Branching on symmetry in a 2-RDM bound: 12 electrons in 8 orbitals of nitric acid with its O1–N bond stretched to 3.40 Å

Nitric acid (HNO₃, SMILES O[N+](=O)[O-], with its heavy atoms numbered from the left), with its O1–N bond stretched from 1.39 to 3.40 Å. It lies in the xy plane. Bond lengths in Å: N–O3 1.19; N–O4 1.17. We keep 12 electrons in 8 localized RHF/6-31G orbitals, and freeze the other 20. Filled in the mean field: 1 = s(O4), 2 = σ(O1–N), 3 = πz(N–O4), 4 = p(O4), 5 = p(O3), 6 = pz(O1). Empty: 7 = p(O1) + sp(N) + p(O3) + p(O4), 8 = πz*(O3–N–O4).

H = Σ h_pq E_pq + ½ Σ (pq|rs)(E_pq E_rs − δ_qr E_ps), where E_pq = a_p†a_q + b_p†b_q, and a and b annihilate up and down electrons. Our bounds are for this finite model, defined by these rounded integrals, with h_pq = h_qp, (pq|rs) = (qp|rs) = (rs|pq) and all others zero. Repulsion integrals under 15 were replaced by their mean field. All energies are in millihartree.
h11 = −5557, h22 = −4337, h33 = −5125, h44 = −5062, h55 = −3691, h66 = −3171, h77 = −3869, h88 = −4410, h12 = −6, h14 = −33, h15 = 25, h17 = −94, h24 = −278, h25 = 135, h27 = −343, h36 = −1, h38 = −380, h45 = −91, h47 = 503, h57 = 66
(11|11) = 864, (11|22) = 271, (11|33) = 641, (11|44) = 671, (11|55) = 222, (11|66) = 128, (11|77) = 288, (11|88) = 430, (22|22) = 592, (22|33) = 357, (22|44) = 311, (22|55) = 311, (22|66) = 287, (22|77) = 407, (22|88) = 459, (33|33) = 634, (33|44) = 575, (33|55) = 271, (33|66) = 135, (33|77) = 306, (33|88) = 495, (44|44) = 651, (44|55) = 246, (44|66) = 186, (44|77) = 321, (44|88) = 419, (55|55) = 657, (55|66) = 182, (55|77) = 316, (55|88) = 415, (66|66) = 788, (66|77) = 420, (66|88) = 142, (77|77) = 412, (77|88) = 340, (88|88) = 568
(13|13) = 94, (14|14) = 112, (17|17) = 28, (18|18) = 40, (23|23) = 17, (24|24) = 25, (25|25) = 23, (27|27) = 164, (28|28) = 44, (34|34) = 27, (38|38) = 140, (47|47) = 91, (57|57) = 86, (67|67) = 19
(11|14) = 17, (11|17) = 62, (11|24) = 56, (11|25) = −16, (11|27) = 51, (11|38) = 191, (11|45) = 42, (11|47) = −182, (22|12) = −16, (22|17) = −18, (22|24) = 36, (22|25) = −35, (22|27) = 157, (22|38) = −96, (22|47) = 26, (22|57) = −25, (33|12) = −17, (33|17) = 29, (33|24) = 60, (33|25) = −28, (33|27) = 92, (33|38) = 108, (33|45) = 31, (33|47) = −128, (44|14) = 15, (44|17) = 29, (44|24) = 52, (44|27) = 43, (44|38) = 130, (44|45) = 32, (44|47) = −150, (55|15) = −16, (55|25) = −50, (55|27) = 43, (55|38) = −72, (55|45) = 32, (55|57) = 148, (66|12) = 19, (66|17) = −34, (66|24) = −77, (66|25) = 75, (66|27) = −167, (66|45) = −52, (66|47) = 125, (66|57) = −121, (77|38) = −24, (77|45) = −15, (77|47) = 38, (77|57) = −38, (88|12) = −19, (88|24) = 54, (88|25) = −51, (88|27) = 143, (88|38) = −51, (88|45) = 24, (88|47) = −54, (88|57) = 50
(12|27) = −17, (13|18) = 60, (14|17) = −43, (17|38) = 18, (17|47) = −22, (23|28) = −27, (24|25) = −18, (24|27) = 54, (24|47) = −33, (24|57) = 18, (25|27) = −52, (25|38) = 16, (25|47) = 18, (25|57) = −31, (27|38) = −48, (27|45) = 19, (27|47) = −40, (27|57) = 38, (28|78) = 18, (38|47) = −65, (38|57) = −16, (45|47) = −25, (45|57) = 24, (47|57) = −24

We want a narrow window on the energy E of the lowest singlet. Does symmetry help more than further positivity conditions? The variational 2-RDM (two-electron reduced density matrix) lower bound, or bootstrap, is a semidefinite program. Its unknowns are the one- and two-body moments (expectation values), and it minimizes ⟨H⟩ under conditions that the true state meets. The moments that it finds, the minimizer, need not be those of any state. They can be taken real, and averaged over spin rotations and the changes of orbitals' signs that leave H unchanged. We start with the sum rules ⟨N⟩ = 12, ⟨E_pq N⟩ = 12⟨E_pq⟩ and ⟨S²⟩ = 0, and with ⟨O†O⟩ ≥ 0 for every O that removes two electrons (the P condition), adds two (Q) or moves one (G). Our plan from the start is to branch on a symmetry. In the first step we compare that with some cheap conditions, and then we set a target for the gap. At each later step we try further conditions, going on to larger ones, up to a limit, if none gains much. We shortlist them by their results, and from that list keep the cheapest that meets the target, or else the cheapest that gains at least half as much as the best.

For orbital 1, say, α1 = a1†a1, β1 = b1†b1, α1′ = 1 − α1, n1 = E11, q1 = n1 − 1, S1 is its spin, and s1 and d1 project on single and double occupation. A configuration lists the number of electrons in each orbital. The upper bound comes from a trial state, here the lowest singlet eigenvector, at −31282.270. Its main configurations, with their weights rounded down, are 22222110 63.0%, 22212120 14.3%, 21222120 13.8%, 22112121 3.0%, 22221120 2.8%, 22022112 0.83%. Numbers are computed in floating point unless they are called proved. Proved bounds are rounded outwards. Unproved energies and gains can be off by 1 in their last digit, as we round them so that they add up. Working uses the printed numbers, an expectation value given without working uses the unrounded moments, and a 0 may be a small number rounded.

Step 1. P, Q and G give −31286.818, which leaves a gap of 4.548. We show a few of the moments, rounded, in units of 10⁻⁴. We mostly pick ones that differ a lot from the trial state's, or that a test below depends on.
moment | meaning | trial state | minimizer
d8 | πz*(O3–N–O4) doubly occupied | 173 | 271
q6 | excess electrons in pz(O1) | 0 | 403
s6 | pz(O1) singly occupied | 10000 | 9592
q6n8 | excess electrons in pz(O1) times electrons in πz*(O3–N–O4) | 0 | 504
S3·S6 | spin correlation of πz(N–O4) and pz(O1) | 10 | −101
E72² | a pair from σ(O1–N) to orbital 7 | 3 | −196
E82² | a pair from σ(O1–N) to πz*(O3–N–O4) | −555 | −1242
Against the trial state, the minimizer changes the terms of H that move no electrons by +9.43. Among the others, it saves most on moving a pair from σ(O1–N) to orbital 7 (−3.26), then a pair from σ(O1–N) to πz*(O3–N–O4) (−3.03), then a pair from πz(N–O4) to πz*(O3–N–O4) (−2.78).

To find the numbered tests, we scan thousands of simple inequalities at the minimizer, and pick a few that it breaks, favouring short ones with a large estimated gain.

(1) X = β3′ + α6 + α8 − α3′ − β8 takes integer values, so X(X − 1) ≥ 0.
⟨½X(X − 1)⟩ = ⟨α3′ + β8 − α3′β3′ − α3′α6 + β3′α6 − α3′α8 + β3′α8 + α3′β8 − β3′β8 + α6α8 − α6β8 − α8β8⟩ = 401 + 460 − 165 − 340 + 273 − 401 + 195 + 195 − 401 + 367 − 345 − 271 = −32, which is impossible. The trial state gives 7.7. Mixing in 32/39.7 ≈ 81% of the trial state would repair it, so alone it can close at most that much of the gap.

Erdahl's T1 condition is ⟨O†O + OO†⟩ ≥ 0 for any sum O of products of three annihilators. The three-body terms cancel. T2 is like T1, but for products of a creator followed by two annihilators. Braces limit O to some orbitals. Doublet or quartet limits O to that spin.
A condition's cost is its number of Lagrange multipliers: one for an equation or inequality, and r(r + 1)/2 for each spin block with r rows, which makes 6304 for P, Q and G. Its least eigenvalue is that of its matrix at the current minimizer, in the moments' units, with a row for each distinct product of operators. Its gain is the rise in the bound when we add it and solve again.
To search for good orbitals for a type of condition, we estimate the gains of many choices, solve with up to three of the most promising, and list the best. Other candidates may just take the orbitals of a numbered test. In all we solve with 7 conditions, and list 4.
condition | cost | least eigenvalue | gain
(1) alone | 1 | – | 0.134
quartet T1 on {1,2,3,4,5,6,7} | 630 | 142 | 0.000
T1 on {2,3,5,7,8} | 875 | −72 | 0.593
quartet T2 on {2,3,6,7,8} | 1275 | −46 | 0.933

Now consider symmetry. Every term of H changes the number of electrons in {3,6,8} by an even amount, so an eigenstate can be taken to have a definite parity there, which is that of the number of singly occupied orbitals.
{3,6,8} is odd in the trial state, which requires four inequalities. The minimizer does worst on 1 − s3 − s6 + s8 ≥ 0, with ⟨1 − s3 − s6 + s8⟩ = 10000 − 471 − 9592 + 379 = 316, which passes this test.

We can ask that a few orbitals have a positive reduced density matrix, with only the electron numbers and spins that the other orbitals can complete. Its higher moments are new unknowns, shared with any other condition on those orbitals.
We can add the density matrix of such a set with both parities, or branch: solve once with only its even states and once with only its odd ones, and take the lower of the two bounds.
orbitals | both parities | even | odd | gain
{3,6,8} | −31286.545 | −31257.845 | −31284.995 | 1.823
As planned, we branch on {3,6,8}, which gains more than the best of the conditions above, though we put a low cap on their cost. The density matrix with both parities already gives 0.273 of that gain. Adding all of T1 instead would gain 0.920 at a cost of 15792. The even branch is already above the trial state, so only the odd one needs more work, and its gap is 2.725. We set a target of 0.2. From now on, a density matrix keeps only the states that can occur in that branch.

Step 2.
moment | meaning | trial state | minimizer
d8 | πz*(O3–N–O4) doubly occupied | 173 | 244
q6 | excess electrons in pz(O1) | 0 | 78
s6 | pz(O1) singly occupied | 10000 | 9921
E82² | a pair from σ(O1–N) to πz*(O3–N–O4) | −555 | −982
E82E23 | electrons from σ(O1–N) to πz*(O3–N–O4) and from πz(N–O4) to σ(O1–N) | −32 | 45

(2) This tests the amplitude for moving an electron from πz(N–O4) to πz*(O3–N–O4) with the T2 operators u = b8†a3a8, v = b2†a2a8 and w = b2†a2a3, writing (u,v) for ⟨u†v + vu†⟩.
(u,u) = ⟨α3α8β8′ + α3′α8′β8⟩ = ⟨α8 − α3′α8 + α3′β8 − α8β8⟩ = 443 − 387 + 191 − 244 = 3
(v,v) = ⟨α2β2′α8 + α2′β2α8′⟩ = ⟨α2′ − α2′β2′ − α2′α8 + β2′α8⟩ = 792 − 34 − 77 + 97 = 778
(w,w) = ⟨α2β2′α3 + α2′β2α3′⟩ = ⟨β2′ − α2′β2′ + α2′α3′ − β2′α3′⟩ = 792 − 34 + 37 − 65 = 730
(u,v) = ⟨−a2†b8†b2a3⟩ = −83
(u,w) = ⟨a2†b8†b2a8⟩ = −20
(v,w) = ⟨−a8†a3α2′ + a8†a3β2′⟩ = −(−61) + (−144) = −83
For O = 18u + 2v + w, (O,O) = 324(3) + 4(778) + 730 + 72(−83) + 36(−20) + 4(−83) = −2214, which is impossible. The trial state gives 1977. So alone it can close at most 2214/4191 ≈ 53% of the gap.

T2′ extends T2 by letting each of its two squares add its own single annihilators, on any of the same orbitals, to O. Three sets in braces give the orbitals for each of O's three factors. A density matrix has a row for each allowed state. Higher moments are chosen to make the least eigenvalue as large as possible, even where kept conditions share them.
We solve with 21 conditions, and list 12.
condition | cost | least eigenvalue | gain
(2) alone | 1 | – | 0.032
density matrix of {2,3,8} | 73 | −1.8 | 0.389
T2 on {2,3,8} | 423 | −7.0 | 0.033
T1 on {2,3,5,7,8} | 875 | −101 | 0.394
T1 on {3,8}{2,4,5,7,8}{2,4,5,7,8} | 1171 | −129 | 0.449
doublet T2 on {2,3,7,8}†{2,3}{2,3,7,8} | 1176 | −25 | 0.245
quartet T2 on {2,3,6,7,8} | 1275 | −16 | 0.319
T2 on {2,4,7,8}†{2,3}{2,3,7,8} | 1386 | −24 | 0.300
T2 on {2,3,7,8} | 2380 | −78 | 0.625
T1 on {2,3,4,5,7,8} | 2695 | −130 | 0.490
T2′ on {2,3,7,8} | 2928 | −122 | 0.796
T2 on {2,3,4,5,7,8}†{3,8}{2,3,7,8} | 3093 | −43 | 0.553
We keep T1 on {3,8}{2,4,5,7,8}{2,4,5,7,8}, and the gap falls to 2.276.

Step 3.
moment | meaning | trial state | minimizer
d8 | πz*(O3–N–O4) doubly occupied | 173 | 238
q6 | excess electrons in pz(O1) | 0 | 71
s6 | pz(O1) singly occupied | 10000 | 9928
E82² | a pair from σ(O1–N) to πz*(O3–N–O4) | −555 | −938
E82E23 | electrons from σ(O1–N) to πz*(O3–N–O4) and from πz(N–O4) to σ(O1–N) | −32 | 27

(3) This tests the amplitude for moving an electron from σ(O1–N) to p(O4) with the T2 operators u = b8†a3a8, v = b2†a2a3, w = b4†a2a3 and x = b2†a2a8.
(u,u) = ⟨α3α8β8′ + α3′α8′β8⟩ = ⟨α8 − α3′α8 + α3′β8 − α8β8⟩ = 3
(v,v) = ⟨α2β2′α3 + α2′β2α3′⟩ = ⟨β2′ − α2′β2′ + α2′α3′ − β2′α3′⟩ = 718
(w,w) = ⟨α2α3β4′ + α2′α3′β4⟩ = ⟨β4′ + α2′α3′ − α2′β4′ − α3′β4′⟩ = 837
(x,x) = ⟨α2β2′α8 + α2′β2α8′⟩ = ⟨α2′ − α2′β2′ − α2′α8 + β2′α8⟩ = 767
(u,v) = ⟨a2†b8†b2a8⟩ = −20
(u,w) = ⟨a8†b4†b8a2⟩ = −22
(u,x) = ⟨−a2†b8†b2a3⟩ = −77
(v,w) = ⟨−b4†b2 + b4†b2α2′ + b4†b2α3′⟩ = −678
(v,x) = ⟨−a8†a3α2′ + a8†a3β2′⟩ = −77
(w,x) = ⟨−a8†b4†b2a3⟩ = 191
For O = 13u + 2v + 2w + x, (O,O) = 169(3) + 4(718) + 4(837) + 767 + 52(−20) + 52(−22) + 26(−77) + 8(−678) + 4(−77) + 4(191) = −1660, which is impossible. The trial state gives 828.

We solve with 15 conditions, and list 10.
condition | cost | least eigenvalue | gain
T2 on {2,4,8}†{2,3}{2,8} | 276 | −12 | 0.113
density matrix of {2,3,7,8} | 333 | −2.5 | 1.168
quartet T2 on {2,3,7,8}†{2,5,6,7,8}{3,5,6,7,8} | 1830 | −11 | 0.274
T2 on {2,3,7,8} | 2380 | −22 | 0.293
T1 on {2,3,4,5,7,8} | 2695 | −17 | 0.041
T2′ on {2,3,7,8} | 2928 | −24 | 0.396
T1 on {3,8}{2,6,7,8}{1,2,3,4,5,6,7} | 3468 | −19 | 0.058
T1 on {2,3,4,5,6,7,8} | 6958 | −19 | 0.071
all of T1 | 15792 | −20 | 0.136
T2′ on {2,3,4,5,7,8}†{2,3,4,8}{3,4,5,7,8} | 23271 | −61 | 1.537
The last addition has cut the gain of T1 on {2,3,4,5,7,8} from 0.490 to 0.041. We keep the density matrix of {2,3,7,8}, and the gap falls to 1.108.

Step 4.
moment | meaning | trial state | minimizer
q6 | excess electrons in pz(O1) | 0 | 35
s6 | pz(O1) singly occupied | 10000 | 9965
S4·S8 | spin correlation of p(O4) and πz*(O3–N–O4) | −9 | −38
E74 | an electron from p(O4) to orbital 7 | 2976 | 2997
E73E84 | electrons from πz(N–O4) to orbital 7 and from p(O4) to πz*(O3–N–O4) | −1029 | −1199
Against the trial state, the minimizer changes the terms of H that move no electrons by +3.10. Among the others, it saves most on moving two electrons from πz(N–O4) and p(O4) to orbital 7 and πz*(O3–N–O4) (−0.85), then an electron from p(O4) to orbital 7 (−0.75), then a pair from σ(O1–N) to πz*(O3–N–O4) (−0.65).

condition | cost | least eigenvalue | gain
T2 on {2,3,4,7,8} | 9150 | −10 | 0.113
all of T1 | 15792 | −6.7 | 0.038
T2 on {2,3,4,5,7,8}†{2,3,4,8}{2,3,4,5,7,8} | 22098 | −20 | 0.447
T2′ on {2,3,4,5,7,8}†{2,3,4,8}{3,4,5,7,8} | 23271 | −23 | 0.566
We keep T2 on {2,3,4,5,7,8}†{2,3,4,8}{2,3,4,5,7,8}, and the gap falls to 0.661.

Step 5.
moment | meaning | trial state | minimizer
q6 | excess electrons in pz(O1) | 0 | 24
s6 | pz(O1) singly occupied | 10000 | 9976
q6n8 | excess electrons in pz(O1) times electrons in πz*(O3–N–O4) | 0 | 28
S4·S8 | spin correlation of p(O4) and πz*(O3–N–O4) | −9 | −17
E82² | a pair from σ(O1–N) to πz*(O3–N–O4) | −555 | −635

We solve with 8 conditions, and list 7.
condition | cost | least eigenvalue | gain
T1 on {1,2,3,4,5,7,8} | 6958 | −3.9 | 0.012
T2 on {1,2,4,7,8} | 9150 | −1.8 | 0.019
all of T1 | 15792 | −11 | 0.014
T2′ on {2,3,4,5,7,8}†{2,3,4,8}{3,4,5,7,8} | 23271 | −5.2 | 0.120
T2 on {1,2,3,4,7,8} | 27531 | −2.0 | 0.054
T2′ on {1,2,3,4,7,8} | 30201 | −3.6 | 0.179
T2′ on {1,2,3,4,5,7,8}†{1,3,7,8}{2,3,4,5,7,8} | 49329 | −6.4 | 0.508
We keep T2′ on {1,2,3,4,5,7,8}†{1,3,7,8}{2,3,4,5,7,8}, and the gap falls to 0.153.

That meets the target. Without branching, the same additions and the density matrix of {3,6,8} with both parities would leave 0.379. For comparison, the odd branch would leave 2.140 with all of T1 at a cost of 15792, or 0.033 with all of T2′ at a cost of 164856.

For the conditions that we kept, the Lagrange multipliers write H as a constant plus terms with nonnegative expectation values (a sum-of-squares certificate, too long to print). Rounding them and the trial state, checking in exact arithmetic and rounding the result outwards proves that the even branch is at least −31257.845, and that −31282.423 ≤ E ≤ −31282.269.
Evaluating the certificate in the trial state shows where the remaining gap is, rounded so as to add up: 0.017 in Q, 0.002 in G, 0.010 in the density matrix of {3,6,8}, 0.008 in T1 on {3,8}{2,4,5,7,8}{2,4,5,7,8}, 0.022 in the density matrix of {2,3,7,8}, 0.009 in T2 on {2,3,4,5,7,8}†{2,3,4,8}{2,3,4,5,7,8} and 0.085 in T2′ on {1,2,3,4,5,7,8}†{1,3,7,8}{2,3,4,5,7,8}. The other condition has under 0.001.